Which of P, Q, G, T1 and T2 are needed: 7 electrons in 6 orbitals of Sc(OH)₂ with its Sc–O2 and Sc–O4 bonds stretched to 3.85 Å

Sc(OH)₂, bent to 120°, with its Sc–O2 and Sc–O4 bonds stretched from 1.85 to 3.85 Å. We keep 7 electrons in 6 localized ROHF/def2-SVP orbitals of the doublet, and freeze the other 32. Filled in the mean field: 1 = p(O4), 2 = σ(Sc–O2), 3 = σ(Sc–O4). Half filled: 4 = dx²−y²(Sc). Empty: 5 = σ*(O2–Sc–O4), 6 = dxy(Sc).

H = Σ h_pq E_pq + ½ Σ (pq|rs)(E_pq E_rs − δ_qr E_ps), where E_pq = a_p†a_q + b_p†b_q, and a and b annihilate up and down electrons. Our bounds are for this finite model, defined by these rounded integrals, with h_pq = h_qp, (pq|rs) = (qp|rs) = (rs|pq) and all others zero. Repulsion integrals under 2 were replaced by their mean field. All energies are in millihartree.
h11 = −2508, h22 = −1370, h33 = −2293, h44 = −1450, h55 = −1481, h66 = −1439, h13 = 1, h14 = 1, h23 = 64, h24 = 3, h25 = −9, h34 = 3, h35 = −424, h45 = −7, h56 = −1
(11|11) = 752, (11|22) = 89, (11|33) = 566, (11|44) = 134, (11|55) = 216, (11|66) = 134, (22|22) = 538, (22|33) = 101, (22|44) = 170, (22|55) = 226, (22|66) = 169, (33|33) = 538, (33|44) = 170, (33|55) = 226, (33|66) = 169, (44|44) = 612, (44|55) = 251, (44|66) = 556, (55|55) = 218, (55|66) = 248, (66|66) = 553
(13|13) = 31, (15|15) = 6, (23|23) = 4, (25|25) = 85, (35|35) = 85, (45|45) = 6, (46|46) = 13, (56|56) = 7
(11|14) = −2, (11|23) = −26, (11|25) = −27, (11|35) = 187, (22|23) = −21, (22|25) = 160, (22|35) = −30, (22|45) = 2, (33|23) = −21, (33|25) = −30, (33|35) = 160, (33|45) = 2, (44|23) = 17, (44|24) = −3, (44|25) = −51, (44|34) = −3, (44|35) = −51, (44|45) = 6, (44|56) = 3, (55|23) = −2, (55|25) = 8, (55|35) = 8, (55|45) = 2, (66|23) = 17, (66|24) = −3, (66|25) = −49, (66|34) = −3, (66|35) = −49, (66|45) = 5, (66|56) = 3
(12|13) = −2, (13|15) = 13, (23|25) = −13, (23|35) = −13, (24|45) = −2, (25|35) = −5, (26|56) = −3, (34|45) = −2, (36|56) = −3

We want the energy E of the lowest doublet to within 0.7. In which order should the standard conditions be added, and which make others redundant? The variational 2-RDM (two-electron reduced density matrix) lower bound, or bootstrap, is a semidefinite program. Its unknowns are the one- and two-body moments (expectation values), and it minimizes ⟨H⟩ under conditions that the true state meets. The moments that it finds, the minimizer, need not be those of any state. They can be taken real, and averaged over spin rotations. For an open shell, averaging over rotations makes the program smaller but the bound weaker. They obey the sum rules ⟨N⟩ = 7, ⟨E_pq N⟩ = 7⟨E_pq⟩ and ⟨S²⟩ = ¾. The usual conditions are ⟨O†O⟩ ≥ 0 for every O that removes two electrons (the P condition), adds two (Q) or moves one (G), and each splits into a singlet and a triplet block by the spin of O. We start with P alone. We leave aside doublet T2, which is by far the largest block. At each step we try several further conditions, and keep the cheapest that meets the target, or else the cheapest that gains at least nine tenths as much as the best.

For orbital 1, say, α1 = a1†a1, β1 = b1†b1, α1′ = 1 − α1, n1 = E11, m1 = 2 − n1, q1 = n1 − 1, S1 is its spin, and z1 and s1 project on zero and single occupation. A configuration lists the number of electrons in each orbital. The upper bound comes from a truncated configuration-interaction (CI) trial state, here CI in the configurations 222100, 211120, 221110, 212110, 202120 and 220120, at −8118.760. Its main configurations, with their weights rounded down, are 222100 54.5%, 211120 16.1%, 221110 9.4%, 212110 9.4%, 220120 5.2%, 202120 5.2%. We build several such states with the help of full CI, which is affordable here, and pick one with a small error. Full CI also guides the search, by showing how much is left to gain. Numbers are computed in floating point unless they are called proved. Proved bounds are rounded outwards. Unproved energies and gains can be off by 1 in their last digit, as we round them so that they add up. Working uses the printed numbers, an expectation value given without working uses the unrounded moments, and a 0 may be a small number rounded.

Step 1. P alone gives −11870.314, which leaves a gap of 3751.554. We show a few of the moments, rounded, in units of 10⁻³. We mostly pick ones that differ a lot from the trial state's, or that a test below depends on.
moment | meaning | trial state | minimizer
z1 | p(O4) empty | 0 | −2499
m1m2 | holes in p(O4) times holes in σ(Sc–O2) | 0 | 9724
m1m3 | holes in p(O4) times holes in σ(Sc–O4) | 0 | −2950
S1·S2 | spin correlation of p(O4) and σ(Sc–O2) | 0 | −2106
S1·S3 | spin correlation of p(O4) and σ(Sc–O4) | 0 | −4
E52 | an electron from σ(Sc–O2) to σ*(O2–Sc–O4) | −340 | 985
E53 | an electron from σ(Sc–O4) to σ*(O2–Sc–O4) | −340 | −61
Against the trial state, the minimizer changes the terms of H that move no electrons by −3500.88. Among the others, it saves most on moving an electron from σ(Sc–O2) to σ*(O2–Sc–O4) (−294.73).

To find the numbered tests, we scan thousands of simple inequalities at the minimizer, and pick a few that it breaks, favouring short ones with a large estimated gain.

(1) This tests the spins and occupations of p(O4) and σ(Sc–O4) with the Q operators u = a1†b3† and v = b1†a3†.
⟨u†u⟩ = ⟨α1′β3′⟩ = −736, which is already impossible
⟨v†v⟩ = ⟨β1′α3′⟩ = −736, which is already impossible
⟨u†v⟩ = ⟨−a1†b3†b1a3⟩ = −3
For O = u + v, ⟨O†O⟩ = −736 + (−736) + 2(−3) = −1478, which is impossible. The trial state gives 0.

(2) X = α1′ + β1′ + α3′ − α2′ takes integer values, so X(X − 1) ≥ 0.
⟨½X(X − 1)⟩ = ⟨α2′ + α1′β1′ − α1′α2′ − β1′α2′ + α1′α3′ + β1′α3′ − α2′α3′⟩ = −591 + (−2499) − 1729 − 3133 + (−739) + (−736) − (−597) = −8830, which is impossible. The trial state gives 180.

Erdahl's T1 condition is ⟨O†O + OO†⟩ ≥ 0 for any sum O of products of three annihilators. The three-body terms cancel. T2 is like T1, but for products of a creator followed by two annihilators. Doublet or quartet limits O to that spin.
A condition's cost is its number of Lagrange multipliers: one for an equation or inequality, and r(r + 1)/2 for each spin block with r rows, which makes 2034 for P, Q and G. Its least eigenvalue is that of its matrix at the current minimizer, in the moments' units, with a row for each distinct product of operators. Its gain is the rise in the bound when we add it and solve again.
condition | cost | least eigenvalue | gain
singlet Q | 231 | −2500 | 1927.372
triplet Q | 120 | −751 | 1536.142
singlet G | 666 | −8749 | 3622.416
triplet G | 666 | −4250 | 1996.840
doublet T1 | 2485 | −2500 | 2522.507
quartet T1 | 210 | −751 | 1288.311
quartet T2 | 4095 | −4250 | 2581.404
We keep singlet G, and the gap falls to 129.138.

Step 2.
moment | meaning | trial state | minimizer
m1 | holes in p(O4) | 0 | 338
m3 | holes in σ(Sc–O4) | 360 | 243
z1 | p(O4) empty | 0 | −112
S2·S3 | spin correlation of σ(Sc–O2) and σ(Sc–O4) | −121 | −576
E53² | a pair from σ(Sc–O4) to σ*(O2–Sc–O4) | −337 | −971

(3) This tests a diagonal element of Q on p(O4), with u = a1†b1†.
⟨u†u⟩ = ⟨α1′β1′⟩ = −112, which is impossible. The trial state gives 0.

(4) W = 2 S2·S3 + S3·S5 vanishes unless σ(Sc–O4) has an unpaired electron. If only orbital 2 has one too, W ≥ −3/2, and if only 5 has, W ≥ −¾. If both have, W is ¾ in the quartet and −¾ ± ½√3 in the doublets. So, rounding down, W ≥ −(13/8) s3.
⟨(13/8) s3 + 2 S2·S3 + S3·S5⟩ = (13/8)(286) + 2(−576) + (−216) ≈ −903, which is impossible. The trial state gives 105.

condition | cost | least eigenvalue | gain
singlet Q | 231 | −637 | 82.926
triplet Q | 120 | −271 | 1.986
triplet G | 666 | −943 | 4.757
doublet T1 | 2485 | −599 | 9.871
quartet T1 | 210 | −290 | 1.767
quartet T2 | 4095 | −1015 | 6.492
The last addition has cut the gain of triplet Q from 1536.142 to 1.986. We keep singlet Q, and the gap falls to 46.212.

Step 3.
moment | meaning | trial state | minimizer
m1 | holes in p(O4) | 0 | 230
m2 | holes in σ(Sc–O2) | 360 | 203
S2·S5 | spin correlation of σ(Sc–O2) and σ*(O2–Sc–O4) | −68 | −271
E52 | an electron from σ(Sc–O2) to σ*(O2–Sc–O4) | −340 | −476
E53m1 | an electron from σ(Sc–O4) to σ*(O2–Sc–O4), times holes in p(O4) | 0 | 157

(5) This tests the spins and occupations of σ(Sc–O2), σ*(O2–Sc–O4) and dxy(Sc) with the T1 operators u = a2a5b6, v = a2a3b6 and w = b2a5a6, writing (u,v) for ⟨u†v + vu†⟩.
(u,u) = ⟨α2α5β6 + α2′α5′β6′⟩ = ⟨α2′ − α2′α5 − α2′β6 + α5β6⟩ = 101 − 259 − (−10) + 11 = −137, which is already impossible
(v,v) = ⟨α2α3β6 + α2′α3′β6′⟩ = ⟨β6 + α2′α3′ − α2′β6 − α3′β6⟩ = 59 + 2 − (−10) − (−7) = 78
(w,w) = ⟨β2α5α6 + β2′α5′α6′⟩ = ⟨β2′ − β2′α5 − β2′α6 + α5α6⟩ = 101 − 79 − (−10) + 12 = 44
(u,v) = ⟨−a5†a3α2′ + a5†a3β6⟩ = −(−79) + 15 = 94
(u,w) = ⟨−a2†b6†b2a6⟩ = −22
(v,w) = 0
For O = 3u − v + w, (O,O) = 9(−137) + 78 + 44 − 6(94) + 6(−22) − 2(0) = −1807, which is impossible. The trial state gives 54.

(6) This tests the amplitude for moving an electron from σ(Sc–O4) to σ*(O2–Sc–O4) with the Q operators u = b1†b3† and v = b1†b5†.
⟨u†u⟩ = ⟨β1′β3′⟩ = −29, which is already impossible
⟨v†v⟩ = ⟨β1′β5′⟩ = ⟨β1′ − β1′β5⟩ = 115 − 19 = 96
⟨u†v⟩ = ⟨−b5†b3β1′⟩ = −40
For O = 2u + v, ⟨O†O⟩ = 4(−29) + 96 + 4(−40) = −180, which is impossible. The trial state gives 0.

condition | cost | least eigenvalue | gain
triplet Q | 120 | −209 | 42.784
triplet G | 666 | −345 | 5.354
doublet T1 | 2485 | −192 | 8.583
quartet T1 | 210 | −215 | 2.964
quartet T2 | 4095 | −436 | 7.070
The last addition has raised the gain of triplet Q from 1.986 to 42.784. We keep triplet Q, and the gap falls to 3.428.

Step 4. The unit is now 10⁻⁴.
moment | meaning | trial state | minimizer
n6 | electrons in dxy(Sc) | 0 | 3379
s4 | dx²−y²(Sc) singly occupied | 10000 | 7308
q4n6 | excess electrons in dx²−y²(Sc) times electrons in dxy(Sc) | 0 | −3017
S4·S5 | spin correlation of dx²−y²(Sc) and σ*(O2–Sc–O4) | 245 | 1184
E52² | a pair from σ(Sc–O2) to σ*(O2–Sc–O4) | −3373 | −4081
Against the trial state, the minimizer changes the terms of H that move no electrons by +9.39. Among the others, it saves most on moving a pair from σ(Sc–O2) to σ*(O2–Sc–O4) (−6.01), then a pair from σ(Sc–O4) to σ*(O2–Sc–O4) (−6.01).

(7) This tests the amplitude for moving an electron from σ(Sc–O2) to σ(Sc–O4) with the T1 operators u = a2a4a6 and v = a3a4a6.
(u,u) = ⟨α2α4α6 + α2′α4′α6′⟩ = ⟨α2′ − α2′α4 − α2′α6 + α4α6⟩ = 1670 − 729 − 415 + 121 = 647
(v,v) = ⟨α3α4α6 + α3′α4′α6′⟩ = ⟨α3′ − α3′α4 − α3′α6 + α4α6⟩ = 1669 − 729 − 415 + 121 = 646
(u,v) = ⟨−a3†a2 + a3†a2α4 + a3†a2α6⟩ = −566 + (−74) + (−256) = −896
For O = u + v, (O,O) = 647 + 646 + 2(−896) = −499, which is impossible. The trial state gives 776.

T2′ extends T2 by letting each of its two squares add its own single annihilators, on any of the same orbitals, to O.
(8) This tests the spins and occupations of dx²−y²(Sc) and σ*(O2–Sc–O4) with the T2′ operators u = b5†b4a5, v = α5′a4 and w = β5′a4.
(u,u) = ⟨β4α5β5′ + β4′α5′β5⟩ = ⟨β5 + β4α5 − β4β5 − α5β5⟩ = −360, which is already impossible
(v,v) = ⟨α4α5′ + α4′α5′⟩ = ⟨1 − α5⟩ = 7005
(w,w) = ⟨α4β5′ + α4′β5′⟩ = ⟨1 − β5⟩ = 7005
(u,v) = ⟨a4†b5†b4a5⟩ = −789
(u,w) = ⟨−a4†b5†b4a5⟩ = 789
(v,w) = ⟨1 − α5 − β5 + α5β5⟩ = 6575
For O = 2u + v − w, (O,O) = 4(−360) + 7005 + 7005 + 4(−789) − 4(789) − 2(6575) = −6892, which is impossible. The trial state gives 3708.

condition | cost | least eigenvalue | gain
triplet G | 666 | −634 | 2.258
doublet T1 | 2485 | −1168 | 2.106
quartet T1 | 210 | −356 | 0.894
quartet T2 | 4095 | −1039 | 2.549
We keep quartet T2, and the gap falls to 0.879.

Step 5.
moment | meaning | trial state | minimizer
n6 | electrons in dxy(Sc) | 0 | 1389
q4 | excess electrons in dx²−y²(Sc) | 0 | −1275
s4 | dx²−y²(Sc) singly occupied | 10000 | 8718
E52 | an electron from σ(Sc–O2) to σ*(O2–Sc–O4) | −3402 | −3428
E53 | an electron from σ(Sc–O4) to σ*(O2–Sc–O4) | −3402 | −3424

condition | cost | least eigenvalue | gain
triplet G | 666 | −0.62 | 0.000
doublet T1 | 2485 | −93 | 0.129
quartet T1 | 210 | −0.80 | 0.000
We keep doublet T1, and the gap falls to 0.750.

We stop here, at our limit of five steps.

The bound falls short of the target.

We are left with singlet P, triplet P, singlet G, singlet Q, triplet Q, quartet T2 and doublet T1, which cost 7948 and leave 0.750. For comparison, P, Q and G leave 1.170, and all nine blocks leave 0.745. Adding all of T2′ to those, at a cost of 30201, would leave 0.163.

For the member of the multiplet with Sz = S, which S₊ annihilates, instead of the average over rotations, P, Q and G alone would cost 5772 and leave an energy gap of 0.610.

For the conditions that we kept, the Lagrange multipliers write H as a constant plus terms with nonnegative expectation values (a sum-of-squares certificate, too long to print). Rounding them and the trial state, checking in exact arithmetic and rounding the result outwards proves −8119.511 ≤ E ≤ −8118.760.
Evaluating the certificate in the trial state shows where the remaining gap is, rounded so as to add up: 0.115 in singlet P, 0.279 in singlet G, 0.139 in singlet Q, 0.002 in triplet Q, 0.134 in quartet T2 and 0.081 in doublet T1. The other condition has under 0.001. Full CI gives −8118.911, so 0.151 of the gap is the trial state's own error.